Density-matrix bounds for singlet H₃SiAl as its Si–H bonds stretch, (6e, 6o)

The model geometry, chosen for the singlet, is C3v, with these bond lengths in Å: Al–Si 2.59; each Si–H 1.50. Angle: H1–Si–H2 106°. From there Si–H1, Si–H2 and Si–H3 are set to r = 1.3, 1.5, 1.8, 2.2, 2.5, 3 and 3.8 Å, the pieces moving rigidly. At each point H is the Coulomb Hamiltonian of 6 electrons in the 6 natural orbitals of a ¹A′ CASSCF/def2-SVP solution, with 12 inner orbitals (10 a′, 2 a″) kept full. This finite model is defined by its integrals in double precision, and its lower bounds say nothing about the continuum.

Orbitals at 1.5 Å (Cs labels; main atomic weights):
1 (a′): σ(Si–H); H 1s 50%, Si 3s 26%
2 (a′): σ(Si–H1); Si 3p 41%, H1 1s 38%
3 (a″): σ(Si–H2, Si–H3); H2/H3 1s 57%, Si 3p 41%
4 (a′): σ*(Si–H); H 1s 46%, Si 3s 37%
5 (a′): σ*(Si–H1); Si 3p 53%, H1 1s 27%
6 (a″): σ*(Si–H2, Si–H3); Si 3p 53%, H2/H3 1s 41%

E(r) is H's lowest singlet eigenvalue, in millihartree (mEh) from −532.378 hartree. The correlation energy will mean its depth below the restricted Hartree–Fock solution of H that is reached from Φ, the closed-shell determinant of these orbitals with most weight in that state. How do the lower bounds hold up along this path, and do MP2 or coupled cluster fall below them?

Energy bounds are rounded outwards (lower ones down, upper ones up), and MP2, CCSD and CCSD(T) energies towards E. The bounds' gaps, and the percentages that follow, come from the printed numbers.

⟨H⟩ is linear in the one- and two-electron density matrices (the moments), so its minimum under conditions that every state obeys is a lower bound, here certified in interval arithmetic. The minimizing moments are called the optimum. With annihilators a, occupations n = a†a and their total N, ⟨B†B⟩ ≥ 0 for any linear combination B of monomials aa (D), a†a† (Q) or a†a (G). For aaa (T1) or a†aa (T2), the three-electron terms cancel in ⟨B†B + BB†⟩ ≥ 0. The moments are spin-invariant, and obey the sum rules ⟨X(N − 6)⟩ = ⟨XS_z⟩ = 0 for X = 1 or a†a.

Full CI gives the trial state Ψ (¹A′), which is numerically exact, so the gaps below are the lower bounds' own slack.
r | natural occupations | weight of Φ | correlation energy | E ≤
1.3 Å | 1.99 1.98 1.98 0.01 0.01 0.01 | 0.98 | 34.2 | 17.422
1.5 Å | 1.98 1.98 1.98 0.02 0.02 0.02 | 0.97 | 41.8 | −42.240
1.8 Å | 1.96 1.95 1.95 0.06 0.04 0.04 | 0.94 | 61.0 | 3.476
2.2 Å | 1.90 1.88 1.88 0.15 0.10 0.10 | 0.84 | 100 | 119.270
2.5 Å | 1.80 1.77 1.77 0.27 0.19 0.19 | 0.71 | 143 | 190.577
3 Å | 1.51 1.51 1.49 0.57 0.46 0.46 | 0.41 | 242 | 256.274
3.8 Å | 1.17 1.17 1.12 0.89 0.83 0.83 | 0.13 | 395 | 278.528

Lower bounds, with each gap as a share of the correlation energy:
r | DQ | DQG | DQG+T1 | DQG+T1+T2
1.3 Å | −16.7 (99.8%) | 14.56 (8.4%) | 17.268 (0.45%) | 17.416 (0.018%)
1.5 Å | −66.3 (58%) | −44.211 (4.7%) | −42.391 (0.36%) | −42.245 (0.012%)
1.8 Å | −37.2 (67%) | 1.26 (3.6%) | 3.233 (0.40%) | 3.464 (0.020%)
2.2 Å | 45.0 (74%) | 116.07 (3.2%) | 118.683 (0.59%) | 119.228 (0.042%)
2.5 Å | 70.2 (84%) | 186.02 (3.2%) | 189.470 (0.77%) | 190.492 (0.059%)
3 Å | 19 (98%) | 248.37 (3.3%) | 254.669 (0.66%) | 256.039 (0.097%)
3.8 Å | −50 (83%) | 276.08 (0.62%) | 278.345 (0.046%) | 278.489 (0.0099%)
mean seconds | 0.08 | 0.2 | 0.3 | 1.0

Next is the DQG optimum, uncertified. An eigenvalue is the least value of a condition's mean square over B with coefficients of norm 1 (– if above −10⁻⁵).
r | DQG gap | largest difference from Ψ's occupations | T1 eigenvalue | T2 eigenvalue | gap closed by T1
1.3 Å | 2.862 | 0.0030 | −0.0021 | −0.0031 | 95%
1.5 Å | 1.971 | 0.0025 | −0.0027 | −0.0043 | 92%
1.8 Å | 2.216 | 0.0037 | −0.0056 | −0.0086 | 89%
2.2 Å | 3.20 | 0.0089 | −0.016 | −0.022 | 82%
2.5 Å | 4.557 | 0.021 | −0.031 | −0.045 | 76%
3 Å | 7.904 | 0.029 | −0.056 | −0.095 | 80%
3.8 Å | 2.448 | 0.054 | −0.088 | −0.16 | 93%

At 1.5 Å, Ψ has the leading weights |222000⟩ 0.970, |112110⟩ 0.0043, |121101⟩ 0.0043 (digits are occupations of that point's natural orbitals, in order). The DQG optimum violates T1, for example on orbitals 1 [σ(Si–H)], 2 [σ(Si–H1)], 4 [σ*(Si–H)] and 5 [σ*(Si–H1)]. Take B₁ = a₄↓a₂↑a₁↑ and B₂ = a₅↓a₂↑a₁↑ (braces are anticommutators).
rounded mean of | Ψ | DQG
{B₁†, B₁} = n₁↑n₂↑n₄↓ + (1−n₁↑)(1−n₂↑)(1−n₄↓) = 1 − n₁↑ − n₂↑ − n₄↓ + n₁↑n₂↑ + n₁↑n₄↓ + n₂↑n₄↓ | 0.0041 | 0.0029
{B₂†, B₂} = n₁↑n₂↑n₅↓ + (1−n₁↑)(1−n₂↑)(1−n₅↓) | 0.0015 | 0.0003
{B₁†, B₂} = [n₁↑n₂↑ − (1−n₁↑)(1−n₂↑)]a†₄↓a₅↓ = −(1 − n₁↑ − n₂↑)a†₄↓a₅↓ | 0.0024 | 0.0016
In the last column the cross term's size exceeds the Cauchy–Schwarz limit √(0.0029×0.0003) = 0.0009. For B = B₁ − 2B₂, ⟨B†B + BB†⟩ = 0.0029 + 4×0.0003 − 4×0.0016 = −0.0023, against 0.0005 in Ψ. Alone, this 2×2 block gives E ≥ −44.197, closing 0.7% of the gap.

That optimum also violates T2, for example on orbitals 4 [σ*(Si–H)], 5 [σ*(Si–H1)] and 6 [σ*(Si–H2, Si–H3)]. Take B₁ = a†₄↓a₆↑a₅↑ and B₂ = a†₅↓a₆↑a₄↑.
rounded mean of | Ψ | DQG
{B₁†, B₁} = (1−n₄↓)n₅↑n₆↑ + n₄↓(1−n₅↑)(1−n₆↑) = n₄↓ − n₄↓n₅↑ − n₄↓n₆↑ + n₅↑n₆↑ | 0.0053 | 0.0047
{B₂†, B₂} = n₄↑(1−n₅↓)n₆↑ + (1−n₄↑)n₅↓(1−n₆↑) | 0.0046 | 0.0043
{B₁†, B₂} = −[n₆↑ + (1−n₆↑)]a†₅↑a†₅↓a₄↓a₄↑ = −a†₅↑a†₅↓a₄↓a₄↑ | −0.0041 | −0.0050
In the last column the cross term's size exceeds the Cauchy–Schwarz limit √(0.0047×0.0043) = 0.0045. For B = B₁ + B₂, ⟨B†B + BB†⟩ = 0.0047 + 0.0043 − 2×0.0050 = −0.0010, against 0.0017 in Ψ. Alone, this 2×2 block gives E ≥ −44.197, closing 0.7% of the gap.

At 3 Å, where the DQG gap is largest in mEh, Ψ has the leading weights |222000⟩ 0.408, |121110⟩ 0.088, |211101⟩ 0.088. The DQG optimum violates T2, for example on orbitals 1 [σ(Si–H1)], 4 [σ*(Si–H)], 5 [σ*(Si–H1)] and 6 [σ*(Si–H2, Si–H3)]. Take B₁ = a†₅↓a₄↑a₁↓, B₂ = a†₆↓a₆↑a₁↓ and B₃ = a†₄↓a₅↑a₁↓.
rounded mean of | Ψ | DQG
{B₁†, B₁} = n₁↓n₄↑(1−n₅↓) + (1−n₁↓)(1−n₄↑)n₅↓ = n₅↓ + n₁↓n₄↑ − n₁↓n₅↓ − n₄↑n₅↓ | 0.230 | 0.251
{B₂†, B₂} = n₁↓n₆↑(1−n₆↓) + (1−n₁↓)(1−n₆↑)n₆↓ | 0.113 | 0.083
{B₃†, B₃} = n₁↓(1−n₄↓)n₅↑ + (1−n₁↓)n₄↓(1−n₅↑) | 0.043 | 0.010
{B₁†, B₂} = [n₁↓ + (1−n₁↓)]a†₄↑a†₆↓a₆↑a₅↓ = a†₄↑a†₆↓a₆↑a₅↓ | −0.029 | −0.038
{B₁†, B₃} = −[n₁↓ + (1−n₁↓)]a†₄↑a†₄↓a₅↓a₅↑ = −a†₄↑a†₄↓a₅↓a₅↑ | −0.045 | −0.054
{B₂†, B₃} = [n₁↓ + (1−n₁↓)]a†₄↓a†₆↑a₆↓a₅↑ = a†₄↓a†₆↑a₆↓a₅↑ | −0.029 | −0.038
For B = B₁ + B₂ + 3B₃, the last column gives ⟨B†B + BB†⟩ = 0.251 + 0.083 + 9×0.010 − 2×0.038 − 6×0.054 − 6×0.038 = −0.204, against 0.228 in Ψ. Alone, this 3×3 block gives E ≥ 248.58, closing 2.7% of the gap.

That optimum also violates T1, for example on orbitals 1 [σ(Si–H1)], 3 [σ(Al–Si, Si–H)] and 5 [σ*(Si–H1)]. Take B₁ = a₅↑a₃↓a₃↑ and B₂ = a₅↑a₁↓a₁↑.
rounded mean of | Ψ | DQG
{B₁†, B₁} = n₃↑n₃↓n₅↑ + (1−n₃↑)(1−n₃↓)(1−n₅↑) = 1 − n₃↑ − n₃↓ − n₅↑ + n₃↑n₃↓ + n₃↑n₅↑ + n₃↓n₅↑ | 0.184 | 0.199
{B₂†, B₂} = n₁↑n₁↓n₅↑ + (1−n₁↑)(1−n₁↓)(1−n₅↑) | 0.029 | 0.001
{B₁†, B₂} = [n₅↑ + (1−n₅↑)]a†₃↑a†₃↓a₁↓a₁↑ = a†₃↑a†₃↓a₁↓a₁↑ | 0.045 | 0.055
In the last column the cross term's size exceeds the Cauchy–Schwarz limit √(0.199×0.001) = 0.014. For B = B₁ − 3B₂, ⟨B†B + BB†⟩ = 0.199 + 9×0.001 − 6×0.055 = −0.122, against 0.175 in Ψ. Alone, this 2×2 block gives E ≥ 248.44, closing 0.9% of the gap.

At 3.8 Å, Ψ has the leading weights |222000⟩ 0.128, |121110⟩ 0.101, |211101⟩ 0.101. The DQG optimum violates T2, for example on orbitals 1 [σ(Si–H1)], 4 [mixed], 5 [σ*(Si–H1)] and 6 [σ*(Si–H2, Si–H3)]. Take B₁ = a†₅↓a₄↑a₁↑, B₂ = a†₆↓a₆↑a₁↑ and B₃ = a†₄↓a₅↑a₁↑.
rounded mean of | Ψ | DQG
{B₁†, B₁} = n₁↑n₄↑(1−n₅↓) + (1−n₁↑)(1−n₄↑)n₅↓ = n₅↓ + n₁↑n₄↑ − n₁↑n₅↓ − n₄↑n₅↓ | 0.373 | 0.319
{B₂†, B₂} = n₁↑n₆↑(1−n₆↓) + (1−n₁↑)(1−n₆↑)n₆↓ | 0.109 | 0.110
{B₃†, B₃} = n₁↑(1−n₄↓)n₅↑ + (1−n₁↑)n₄↓(1−n₅↑) | 0.050 | 0.019
{B₁†, B₂} = [n₁↑ + (1−n₁↑)]a†₄↑a†₆↓a₆↑a₅↓ = a†₄↑a†₆↓a₆↑a₅↓ | −0.007 | −0.057
{B₁†, B₃} = −[n₁↑ + (1−n₁↑)]a†₄↑a†₄↓a₅↓a₅↑ = −a†₄↑a†₄↓a₅↓a₅↑ | −0.009 | −0.069
{B₂†, B₃} = [n₁↑ + (1−n₁↑)]a†₄↓a†₆↑a₆↓a₅↑ = a†₄↓a†₆↑a₆↓a₅↑ | −0.007 | −0.057
For B = B₁ + B₂ + 2B₃, the last column gives ⟨B†B + BB†⟩ = 0.319 + 0.110 + 4×0.019 − 2×0.057 − 4×0.069 − 4×0.057 = −0.113, against 0.604 in Ψ. Alone, this 3×3 block, the better of two tried, gives E ≥ 276.18, closing 4.1% of the gap.

MP2, CCSD (iterated from the CISD amplitudes) and CCSD(T) are floating-point values for the same H, on the restricted Hartree–Fock solution that Φ relaxes to. A value below a lower bound is marked with the first rung that shows it. A – means that the method was not run, the reference being too poor, or did not converge. Unmarked values lie above E.
r | HOMO–LUMO gap (hartree) | MP2 | CCSD | CCSD(T)
1.3 Å | 1.10 | 28.0 | 17.466 | 17.435
1.5 Å | 1.00 | −27.6 | −42.183 | −42.220
1.8 Å | 0.70 | 28.0 | 3.645 | 3.540
2.2 Å | 0.47 | 165.6 | 119.94 | 119.50
2.5 Å | 0.36 | 261.0 | 191.76 | 190.658
3 Å | 0.24 | 377.5 | 235.0 < DQG | 228.4 < DQG
3.8 Å | 0.13 | 448.4 | – | –
CCSD is below this H's exact energy at 3 Å, by at least 256.039 − 235.0 = 21.039 mEh (8.7% of the correlation energy). CCSD(T) is below this H's exact energy at 3 Å, by at least 256.039 − 228.4 = 27.639 mEh (11% of the correlation energy).

One point's lower bound and another's upper bound enclose E(3.8 Å) − E(1.5 Å), which the trial energies put at 320.768.
conditions | at least | at most | width over that
DQG | 276.08 − (−42.240) = 318.32 | 278.528 − (−44.211) = 322.739 | 1.4%
DQG+T1 | 278.345 − (−42.240) = 320.585 | 278.528 − (−42.391) = 320.919 | 0.10%
DQG+T1+T2 | 278.489 − (−42.240) = 320.729 | 278.528 − (−42.245) = 320.773 | 0.014%
DQG proves that 1.5 Å is the lowest of these points in this orbital space, whereas DQ cannot rule out 3.8 Å.